Sums of squares for the self-dual ANNNI chain

Each site n ∈ ℤ has a spin ½, with Pauli matrices Xₙ, Yₙ, Zₙ, and

H = Σₙ [−XₙXₙ₊₁ − Zₙ − 1.5 (ZₙZₙ₊₁ + XₙXₙ₊₂)].

Bound the ground-state energy per site, e, by writing H as a constant plus squares.

Bounds are rounded outwards (lower ones down, upper ones up). Gaps come from the printed numbers.

Term by term, e ≥ −5. Anticommuting terms do better: (−X₁X₂ − Z₁)² = 2 and (−1.5Z₁Z₂ − 1.5X₁X₃)² = 4.5, so e ≥ −√2 − √4.5 ≥ −3.536.

A square A†A has a nonnegative mean, and a Pauli string's lies in [−1, 1]. Write ≃ for equality once summed over translates.
A = 3 − Z₂ − Z₁Z₂ − X₂X₃ − X₂X₄ has A†A = 13 + 2Z₁ − 6Z₂ − 6Z₁Z₂ − 6X₂X₃ + 2X₃X₄ − 6X₂X₄ ≃ 13 − 4Z₁ − 4X₁X₂ − 6Z₁Z₂ − 6X₁X₃.
The summand of H is then ≃ 0.25 A†A − 3.25, so e ≥ −3.25.

A better choice:
B = 3 + 5Z₂ − 2Z₃ − 5X₁X₂ − 7iX₁Y₂ + 3iY₁X₂ − 3iY₁X₃ − 3Z₁Z₃ has B†B = 139 + 42Z₁ − 40Z₂ − 12Z₃ − 100X₁X₂ − 30Y₁Y₂ − 42Z₁Z₂ − 18X₂X₃ − 20Z₂Z₃ − 12Y₁Y₃ − 18Z₁Z₃ + 2X₁X₂Z₃ − 42Y₁Y₂Z₃ − 30Z₁X₂X₃ − 30Z₁Z₂Z₃ ≃ 139 − 10Z₁ − 118X₁X₂ − 30Y₁Y₂ − 62Z₁Z₂ − 12Y₁Y₃ − 18Z₁Z₃ + 2X₁X₂Z₃ − 42Y₁Y₂Z₃ − 30Z₁X₂X₃ − 30Z₁Z₂Z₃.
C = 11 − 5Z₃ − 2iX₁Y₂ + 3iY₂X₃ − 3X₃X₄ − 3Z₃Z₄ − 2Z₄Z₅ + 2iY₁X₃ − 5X₃X₅ has C†C = 210 − 110Z₃ + 30Z₄ + 12Y₁Y₂ + 30Y₂Y₃ − 66X₃X₄ − 18Y₃Y₄ − 66Z₃Z₄ + 30X₄X₅ − 44Z₄Z₅ − 12X₁X₃ + 20Y₁Y₃ − 110X₃X₅ + 12Z₃Z₅ + 18Y₂Y₃Z₄ + 20Z₃Z₄Z₅ + 12Y₁Y₃Z₄ ≃ 210 − 80Z₁ − 36X₁X₂ + 24Y₁Y₂ − 110Z₁Z₂ − 122X₁X₃ + 20Y₁Y₃ + 12Z₁Z₃ + 18Y₁Y₂Z₃ + 20Z₁Z₂Z₃ + 12Y₁Y₃Z₄.
D = 12 − 4Z₃ − 6iX₁Y₂ + 5iY₁X₂ + 4iY₂X₃ − 5Z₃Z₄ − 10X₁X₃ − 7iY₁X₃ has D†D = 411 − 140Z₁ − 96Z₃ + 40Z₄ − 56Y₁Y₂ − 60Z₁Z₂ − 70X₂X₃ + 32Y₂Y₃ − 120Z₃Z₄ − 288X₁X₃ − 56Y₁Y₃ + 100Z₁X₂X₃ + 40Y₂Y₃Z₄ − 70Y₁Y₃Z₄ ≃ 411 − 196Z₁ − 70X₁X₂ − 24Y₁Y₂ − 180Z₁Z₂ − 288X₁X₃ − 56Y₁Y₃ + 40Y₁Y₂Z₃ + 100Z₁X₂X₃ − 70Y₁Y₃Z₄.
The summand of H is then ≃ 0.0051 B†B + 0.00797 C†C + 0.00159 D†D − 3.03609 + 0.00024 Z₁ + 0.00002 X₁X₂ − 0.00012 Y₁Y₂ − 0.0209 Z₁Z₂ − 0.06974 X₁X₃ − 0.00916 Y₁Y₃ − 0.00384 Z₁Z₃ − 0.0102 X₁X₂Z₃ + 0.00714 Y₁Y₂Z₃ − 0.006 Z₁X₂X₃ − 0.0064 Z₁Z₂Z₃ + 0.01566 Y₁Y₃Z₄, so e ≥ −3.18551, after subtracting the sizes of the leftover strings.

Matrix-product states of bond dimension χ give e ≤ −2.915 (χ = 2), −2.924 (χ = 4) and −2.926 (χ = 8 to 32). From its unrounded means, the best has ⟨B†B⟩ = 7.1, ⟨C†C⟩ = 12.6 and ⟨D†D⟩ = 22. With their weights these contribute 0.036 + 0.100 + 0.035 = 0.171 to its excess of about 0.260 over −3.18551, and the leftover strings the rest. The best product state found has −2.750, which puts the correlation energy at about 0.176. Gaps to −2.926 below are fractions of that.

A semidefinite program finds the best squares built from all strings, of limited length, in a window of sites, with leftover terms of H bounded by their size:

most factors | most sites spanned | window | strings | e ≥ | gap | time
1 | 1 | 4 | 13 | −4.136 | 688% | 0.02 s
1 | 1 | 12 | 37 | −4.115 | 676% | 0.02 s
2 | 2 | 4 | 40 | −3.154 | 130% | 0.02 s
2 | 2 | 10 | 112 | −2.991 | 37% | 0.1 s
2 | 3 | 6 | 100 | −3.018 | 52% | 0.1 s
3 | 3 | 4 | 112 | −3.154 | 130% | 0.09 s
3 | 3 | 6 | 208 | −3.016 | 51% | 0.6 s
2 | 3 | 10 | 184 | −2.970 | 25% | 0.6 s
3 | 3 | 8 | 304 | −2.975 | 28% | 4 s
3 | 4 | 6 | 397 | −3.016 | 51% | 3 s

So −2.970 ≤ e ≤ −2.926. The lower bound comes from the row (2, 3, 10), by a separate certificate that is not printed. The row (2, 3, 10) falls from −2.970 to −2.987 when the squares may not use Xₙ anywhere, −2.985 without Yₙ, −2.973 without XₙXₙ₊₂, −2.973 without ZₙXₙ₊₁, −2.973 without XₙZₙ₊₁, −2.972 without XₙXₙ₊₁, −2.972 without Zₙ and −2.972 without the identity. Other strings, which it uses no more than these, were not tested.

uncertified mean | best row's optimum | trial state
XₙXₙ₊₁ | 0.661 | 0.627
Zₙ | 0.600 | 0.626
ZₙZₙ₊₁ | 0.539 | 0.557
XₙXₙ₊₂ | 0.600 | 0.558
YₙYₙ₊₁ | −0.221 | −0.206
YₙYₙ₊₂ | −0.101 | −0.098
ZₙZₙ₊₂ | 0.455 | 0.482
XₙXₙ₊₁Zₙ₊₂ | 0.306 | 0.298
YₙYₙ₊₁Zₙ₊₂ | −0.185 | −0.178